Two-sided bounds on the ionization energies of FNS

FNS lies in the yz plane, with z pointing from N to S and F on the +y side. It has F–N = 1.41 Å, N–S = 1.56 Å and ∠FNS = 112°. Ĥ is the Coulomb Hamiltonian of 18 electrons (14 more are frozen) in 11 orbitals: 7a′² 8a′² 9a′² 10a′² 2a″² 11a′² 12a′² 3a″² 13a′² of Hartree–Fock (RHF) in cc-pVDZ, and the lowest 2 of the 3 virtual combinations closest to the STO-3G space. Its rounded integrals define a finite-basis problem, not the continuum one. Energies are in eV, with totals counted from E(RHF) = −551.275 Eh. The Fock levels are 7a′ −44.65 (83% on F), 8a′ −33.49 (52% on N), 9a′ −23.82 (42% on S), 10a′ −19.46 (73% on F), 2a″ −19.09 (83% on F), 11a′ −18.55 (41% on S), 12a′ −14.68 (49% on N), 3a″ −13.17 (49% on S), 13a′ −11.02 (84% on S), 4a″ 1.52 and 14a′ 8.64 (55% on N). Percentages are uncertified weights of orbitals on atoms and, below, of vectors in excitations i → a of the RHF determinant (only the largest are listed).

ψ is the lowest of 642 ¹A′ states (in Cs). Bound the vertical ionization energies I₁ ≤ I₂ ≤ …, counted within each symmetry, to ²A′ and ²A″ states of FNS⁺ in the same orbitals, with trial spaces of up to n + 1 holes and n particles (1h, 2h1p, …) and sharp floors under higher levels. Bounds are rounded outwards. Widths are taken from the printed bounds; other table entries, intermediate steps and diagnostics use unrounded values.

As exceptions, the intervals for I + ε and comparisons between bounds come from the printed numbers. In the tables, the Ritz value θ₁ is an upper bound, and so is rounded up.

A converged Temple bound fixes ψ's energy at −2.4996. Counted from there, Ritz values θ_j are upper bounds on I_j. Let W be the Gram matrix of their residuals, with W₁₁ = σ₁². Let β_m be level m + 1, rounded down after an untimed diagonalization and proved by a Cholesky factorization, so that I_(m+1) ≥ β_m. If θ_m < β_m, the eigenvalues of the m×m matrix θ_j δ_jk − W_jk/√((β_m − θ_j)(β_m − θ_k)) are lower bounds on I₁ to I_m (Lehmann; Temple for m = 1).

²A′ has 2760 states, beginning with 86% 13a′ hole, 76% 12a′ hole, 86% 3a″ 13a′ → 4a″ and 55% 10a′ hole, and β₁ = 12.51, β₂ = 14.88 and β₃ = 15.97. The bare 13a′ hole has θ = 11.020 + 2.500, and 20% of its variance is from 2h1p terms; its largest part is 13% 3a″² 13a′ → 4a″². At 3h2p, θ₁ = 10.403, θ₂ = 12.817, W₁₁ = 9.548, W₂₂ = 14.07 and |W₁₂| = 1.261. Temple gives I₁ ≥ 10.403 − 9.548/(12.51 − 10.403) ≈ 5.87. For m = 2 the diagonal is 10.403 − 9.548/4.477 = 8.27 and 12.817 − 14.07/2.063 = 6.00, and the coupling 1.261/√(4.477×2.063) = 0.415, so I₁ ≥ 5.92 and I₂ ≥ 8.34.
space | size | ms | θ₁ | σ₁ | I₁ ≥ (m = 1) | I₁ ≥ (m = 2) | I₁ ≥ (m = 3) | I₂ without β₁
1h | 7 | 21 | 13.52 | 9.98 | – | – | – | ≤ 17.19
2h1p | 88 | 21 | 12.43 | 8.81 | −890 | −133 | – | [−18.69, 14.44]
3h2p | 610 | 49 | 10.41 | 3.09 | 5.87 | 5.92 | −96.88 | [8.34, 12.82]
4h3p | 1780 | 850 | 10.28 | 1.86 | 8.73 | 9.52 | 9.67 | [11.79, 12.57]
At 4h3p, m = 3 is 2.5 times as tight as Temple. At 3h2p, m = 3 is 24 times looser than Temple.

²A″ has 2685 states, beginning with 83% 3a″ hole, 62% 13a′² → 4a″, 88% 12a′ 13a′ → 4a″ and 50% 12a′ 13a′ → 4a″, and β₁ = 13.13, β₂ = 15.03 and β₃ = 15.78. The bare 3a″ hole has θ = 13.167 + 2.500, and 29% of its variance is from 2h1p terms; its largest part is 7.5% 2a″ 11a′ → 14a′. At 4h3p, Temple gives I₁ ≥ 12.857 − 1.287²/(13.13 − 12.857) ≈ 6.78.
space | size | ms | θ₁ | σ₁ | I₁ ≥ (m = 1) | I₁ ≥ (m = 2) | I₁ ≥ (m = 3)
1h | 2 | 16 | 15.67 | 9.54 | – | – | –
2h1p | 83 | 30 | 14.58 | 8.17 | – | – | –
3h2p | 605 | 92 | 12.97 | 2.54 | −25.60 | −29.52 | –
4h3p | 1775 | 1200 | 12.86 | 1.29 | 6.78 | 11.41 | 11.63
At 4h3p, m = 3 is 4.9 times as tight as Temple.

The best bounds, including those from β, compare with Koopmans' theorem (ε is the Fock level, as rounded) as follows, for the distinct tabulated levels enclosed to within 2 eV:
state | largest part | I | width/I | Koopmans' −ε | I + ε
1 ²A′ | 86% 13a′ hole | [9.67, 10.28] | 6.1% | 11.02 | [−1.35, −0.74]
2 ²A′ | 76% 12a′ hole | [12.51, 12.57] | 0.48% | 14.68 | [−2.17, −2.11]
1 ²A″ | 83% 3a″ hole | [11.63, 12.86] | 10% | 13.17 | [−1.54, −0.31]

The order of 2 ²A′ and 1 ²A″ is not decided.